Blume–Capel model on the stretched triangular lattice, with J₁, J₂, J₃ and D

The infinite stretched triangular lattice consists of the integer points (x, y) with x + y even, with metric R² = x² + 5y². Each site has a spin S = 0 or ±1, and H = Σ J SᵢSⱼ + Σ D Sᵢ², counting each pair once, with couplings labelled by symmetry class.

class | R² | example | pairs per site
1 | 4 | (0,0) to (2,0) | 1
2 | 6 | (0,0) to (1,1) | 2
3 | 14 | (0,0) to (3,1) | 2

Bound the ground-state energy per site, E₀, for (J₁, J₂, J₃, D) = (−4, 4, −3, 8), (5, −1, 1, 3), (3, 1, −1, 2) and (8, −7, 2, 12).

With spatial averages Q = ⟨S²⟩ and C = ⟨SᵢSⱼ⟩, the energy per site is E = J₁C₁ + 2J₂C₂ + 2J₃C₃ + DQ. An inequality that holds in every state of a small cluster can be averaged over all the cluster's symmetry images. That makes it a linear constraint on these moments in any configuration, periodic or not. Below, a, b, c, … are the values on a cluster's sites, in order, and brackets give the classes of their pairs. Each step adds a constraint that the last optimum violates, and minimizes E again. The steps were picked from a wider search, with the final certificate known.

For (−4, 4, −3, 8), E = 8Q − 4C₁ + 8C₂ − 6C₃. Term by term, E ≥ −18 at the moments (Q, C₁, C₂, C₃) = (0, 1, −1, 1).
On the pair a (0,0), b (3,1) [in class 3], the integer N = a−b has ⟨N⟩ = 0 and ⟨N²⟩ = 2Q − 2C₃, so N(N−1) ≥ 0 gives L₁ = Q − C₃ ≥ 0. It was −1 at the last optimum; now linear programming gives E ≥ −12 at (0, 1, −1, 0).
On (0,0), (2,0) [in class 1], (a−b)(a−b−1) ≥ 0 gives L₂ = Q − C₁ ≥ 0. It was −1; now E ≥ −10 at (1, 1, −1, 1).
On the triangle a (−2,0), b (0,0), c (1,1) [ab in class 1; bc in 2; ac in 3], b² + c² − ab − ac + 2bc ≥ 0 in all 3³ states, so L₃ = 2Q − C₁ + 2C₂ − C₃ ≥ 0. It was −2; now E ≥ −2 at (1, 1, 0, 1).
On the sites of L₃, a² + c² − ab − 2ac + bc ≥ 0 in all 3³ states, so L₄ = 2Q − C₁ + C₂ − 2C₃ ≥ 0. It was −1, but (1, −1, −1, 1) still reaches −2.
On (0,0), (2,0), (1,1) [ab in 1; ac, bc in 2], ab + ac + bc ≥ −1 in all 3³ states, so L₅ = 1 + C₁ + 2C₂ ≥ 0. It was −2; now E ≥ −6/5 at (1, 1/5, −3/5, 3/5).
On the sites of L₃, −ab − ac + bc ≥ −1 in all 3³ states, so L₆ = 1 − C₁ + C₂ − C₃ ≥ 0. It was −2/5; now E ≥ −1 at (3/4, 0, −1/2, 1/2).
The certificate is E + 1 = (5/2)L₃ + (3/2)L₄ + (1/2)L₅ + (1/2)L₆, in which no term is negative. From above, a search of periodic cells suggests S = 0 where x ≡ 0, 4 mod 8; S = −1 for 1, 3, 6; otherwise S = +1 (8-site cell). Per cell SᵢSⱼ sums to 0 over 8, −8 over 16 and 8 over 16 pairs, which matches the optimum, so E₀ = −1.
Relative to the ordering energy (a uniformly random configuration’s energy minus this one’s), 16/3 + 1 = 19/3, the gap went 268%, 174%, 142%, 16%, 16%, 3.2%, 0, and dropping one constraint reopens it to 34% (L₃), 6.8% (L₄), 16% (L₅) or 3.2% (L₆). For general couplings the multipliers are (4J₂ + 12J₃ + 3D − 4J₁)/8 on L₃, (4J₁ − 4J₂ − 12J₃ + D)/8 on L₄, (4J₁ + 4J₂ − 4J₃ − D)/8 on L₅ and (4J₂ − 4J₁ − 4J₃ − 5D)/8 on L₆. Varying J₂ alone, the proof holds for 3 ≤ J₂ ≤ 7. Below 3 the structure is beaten by S = 0 everywhere, with moments (0, 0, 0, 0). Above 7 it is beaten by S = −1 where x ≡ 0 mod 2; otherwise S = +1 (2-site cell), with moments (1, 1, −1, −1).

For (5, −1, 1, 3), E = 3Q + 5C₁ − 2C₂ + 2C₃. With L₁ to L₆, E ≥ −9 at (0, −1, 1, −1).
On (0,0), (1,1) [in class 2], (a−b)(a−b−1) ≥ 0 gives L₇ = Q − C₂ ≥ 0. It was −1; now E ≥ −7 at (0, −1, 0, −1).
On the sites of L₁, a² + b² + 2ab ≥ 0 in all 3² states, so L₈ = Q + C₃ ≥ 0. It was −1; now E ≥ −6 at (1, −1, 1, −1).
On the sites of L₅, (a+b−2c)(a+b−2c−1) ≥ 0 gives L₉ = 3Q + C₁ − 4C₂ ≥ 0. It was −2; now E ≥ −5 at (1, −1, 1/2, −1).
On the sites of L₅, a² + b² + 2ab − ac − bc ≥ 0 in all 3³ states, so L₁₀ = Q + C₁ − C₂ ≥ 0. It was −1/2; now E ≥ −4 at (1, −1, 0, −1).
On the sites of L₃, ab + ac + bc ≥ −1 in all 3³ states, so L₁₁ = 1 + C₁ + C₂ + C₃ ≥ 0. It was −1; now E ≥ −5/2 at (1, −1/2, 1/2, −1).
On the sites of L₅, ab − ac − bc ≥ −1 in all 3³ states, so L₁₂ = 1 + C₁ − 2C₂ ≥ 0. It was −1/2; now E ≥ −9/4 at (3/4, −1/2, 1/4, −3/4).
On the sites of L₃, a² + c² + ab + 2ac + bc ≥ 0 in all 3³ states, so L₁₃ = 2Q + C₁ + C₂ + 2C₃ ≥ 0. It was −1/4; now E ≥ −11/5 at (4/5, −3/5, 1/5, −3/5).
The certificate is E + 11/5 = (13/5)L₁₀ + (8/5)L₁₁ + (3/5)L₁₂ + (1/5)L₁₃. Take S = 0 where x ≡ 0 mod 5; S = −1 for 3, 4; otherwise S = +1 (5-site cell). Per cell SᵢSⱼ sums to −3 over 5, 2 over 10 and −6 over 10 pairs, which matches the optimum, so E₀ = −11/5.
Relative to the ordering energy, 2 + 11/5 = 21/5, the gap went 162%, 114%, 90%, 67%, 43%, 7.1%, 1.2%, 0, and dropping one constraint reopens it to 35% (L₁₀), 19% (L₁₁), 7.1% (L₁₂) or 1.2% (L₁₃). The simpler choice of S = −1 where x − y ≡ 0 mod 4; otherwise S = +1 (2-site cell) has moments (1, −1, 0, 0), so the certificate's nonzero term is L₁₃ = 1, and it lies (1/5)·1 = 1/5 above the lower bound.

For (3, 1, −1, 2), E = 2Q + 3C₁ + 2C₂ − 2C₃. With L₁ to L₁₃, E ≥ −3 at (1, −1, 0, 1).
On the sites of L₃, a² + c² + ab − 2ac − bc ≥ 0 in all 3³ states, so L₁₄ = 2Q + C₁ − C₂ − 2C₃ ≥ 0. It was −1; now E ≥ −2 at (1, −1, 0, 1/2).
On the sites of L₃, ab − ac − bc ≥ −1 in all 3³ states, so L₁₅ = 1 + C₁ − C₂ − C₃ ≥ 0. It was −1/2; now E ≥ −17/9 at (2/3, −7/9, −1/9, 1/3).
On the sites of L₅, a² + b² + 2ab + ac + bc ≥ 0 in all 3³ states, so L₁₆ = Q + C₁ + C₂ ≥ 0. It was −2/9; now E ≥ −9/5 at (4/5, −3/5, −1/5, 3/5).
The certificate is E + 9/5 = (7/5)L₅ + (4/5)L₁₄ + (2/5)L₁₅ + (2/5)L₁₆. Take S = 0 where x ≡ 0, 5 mod 10; S = −1 for 1, 4, 7, 8; otherwise S = +1 (10-site cell). Per cell SᵢSⱼ sums to −6 over 10, −4 over 20 and 12 over 20 pairs, which matches the optimum, so E₀ = −9/5.
Relative to the ordering energy, 4/3 + 9/5 = 47/15, the gap went 38%, 6.4%, 2.8%, 0, and dropping one constraint reopens it to 22% (L₅), 6.4% (L₁₄), 6.4% (L₁₅) or 2.8% (L₁₆). As C₁ = −3/5 − (1/5)L₅ − (2/5)L₁₄ + (4/5)L₁₅ + (4/5)L₁₆, any configuration within ε of E₀ has −3/5 − (1/2)ε ≤ C₁ ≤ −3/5 + 2ε.

For (8, −7, 2, 12), E = 12Q + 8C₁ − 14C₂ + 4C₃. With L₁ to L₁₆, E ≥ −12/5 at (3/5, −1/5, 2/5, −3/5).
On the sites of L₅, a² + b² + 2c² + 2ab − 3ac − 3bc ≥ 0 in all 3³ states, so L₁₇ = 2Q + C₁ − 3C₂ ≥ 0. It was −1/5; now E ≥ −2 at (2/3, −1/3, 1/3, −2/3).
The certificate is E + 2 = 4L₈ + 4L₁₀ + 2L₁₂ + 2L₁₇. Take S = −1 where x ≡ 0, 1 mod 6; S = +1 for 3, 4; otherwise S = 0 (6-site cell). Per cell SᵢSⱼ sums to −2 over 6, 4 over 12 and −8 over 12 pairs, which matches the optimum, so E₀ = −2.
Relative to the ordering energy, 8 + 2 = 10, the gap went 4.0%, 0, and dropping one constraint reopens it to 10% (L₁₂) or 4.0% (L₁₇). Dropping just L₈ or L₁₀ costs nothing. For general couplings the multipliers are 2J₃ on L₈, (4J₁ + 4J₂ − 2J₃ + D)/3 on L₁₀, (J₁ − 2J₂ + 4J₃ − 2D)/3 on L₁₂ and (D − 2J₁ − 2J₂ − 2J₃)/3 on L₁₇. Varying J₂ alone, the proof holds for −10 ≤ J₂ ≤ −4. Above −4 the structure is beaten by S = 0 everywhere, with moments (0, 0, 0, 0).

The searches whose results were kept took 0.3 s.